Frustrating spins 1 on a Möbius ladder with 3 rungs

All 6 sites have spin s = 1. H = Σ J Sᵢ·Sⱼ over 9 bonds:
J = 1 on 1–2, 2–3, 4–5, 5–6
J = −1 on 1–4, 2–5, 3–6
J = x on 1–6, 3–4
As x rises from 0, bound the first point x* at which the ground state's total spin changes.

Bounds are rounded outwards (lower ones down, upper ones up), and the intercepts and slopes of the states' lines are rounded up. Percentages come from the printed bounds.

Write H = A + xB. For x ≤ 0, Lieb–Mattis applies to the sublattices {1,3,4,6} and {2,5}, of spins 4×1 = 4 and 2×1 = 2, so S = 2. Let E be the lowest energy with S = 2, and F that of the other 6 sectors. Certified diagonalization (<0.1 s) gives, at x = 0:
S | multiplets | energy ≥ | slope ⟨B⟩ ≤
0 | 15 | −6.243 | −1.577
1 | 36 | −7.297 | −0.050
2 | 40 | −8.380 | 1.883
3 | 29 | −6.728 | 1.935
4 | 15 | −4.609 | 1.961
5 | 5 | −2.001 | 2.001
The one sector left out has energy ≥ 0.999.

Split B into solvable pieces:
  S₁·S₆ ≥ −1×(1 + 1) = −2; likewise S₃·S₄
So B ≥ −2×2 = −4. By Weyl, F ≥ −7.297 − 4x while E's state at x = 0 gives E ≤ −8.379 + 1.883x, so x* ≥ 1.082/5.883 ≥ 0.183.

E and F are concave, so they lie above their chords and below their states' lines ⟨A⟩ + x⟨B⟩. The spin holds while one of E's lines is under F's chords, and has changed once one of F's lines is under E's chords. A coarse scan first finds the spin changed at x = 1, so start there.
x = 1: E ≥ −6.668 with line −5.186 − 1.48x, and F ≥ −8.033 (S = 0) with line −6.05 − 1.981x.
  −8.379 + 1.883x minus F's chord is −1.082 at 0 and 1.537 at 1, so x* ≥ 1×1.082/2.619 ≥ 0.41.
  S = 1's line from x = 0, −7.296 − 0.05x, minus E's chord is 1.084 at 0 and −0.678 at 1, so x* ≤ 1×1.084/1.762 ≤ 0.62.
x = 0.5: E ≥ −7.451 with line −8.363 + 1.826x, and F ≥ −7.325 (S = 1) with line −7.293 − 0.063x.
  [0, 0.5] is safe: at worst, at 0.5, −7.450 < −7.325.
  −8.363 + 1.826x minus F's chord is −0.125 at 0.5 and 1.496 at 1, so x* ≥ 0.5 + 0.5×0.125/1.621 ≥ 0.538.
  −7.293 − 0.063x minus E's chord is 0.1265 at 0.5 and −0.688 at 1, so x* ≤ 0.5 + 0.5×0.1265/0.8145 ≤ 0.578.
x = 0.6: E ≥ −7.27 with line −8.353 + 1.807x, and F ≥ −7.332 (S = 1) with line −7.291 − 0.066x.
  −8.353 + 1.807x minus F's chord is −0.1245 at 0.5 and 0.0632 at 0.6, so x* ≥ 0.5 + 0.1×0.1245/0.1877 ≥ 0.5663.
  −7.293 − 0.063x minus E's chord is 0.1265 at 0.5 and −0.0608 at 0.6, so x* ≤ 0.5 + 0.1×0.1265/0.1873 ≤ 0.5676.

So 0.5663 ≤ x* ≤ 0.5676. The width is 0.23% of the lower end, and Weyl's bound reached 32% of that end. To first order in x, S = 1 would cross at (−7.297 + 8.38)/(1.883 + 0.05) ≈ 0.560. Classical spins start to cant near 0.500. Further diagonalization finds a ground state with S = 1 at x = 0.569; S = 0 at x = 1, 1.5 and 2; S = 2 at x = 3, 5 and 10.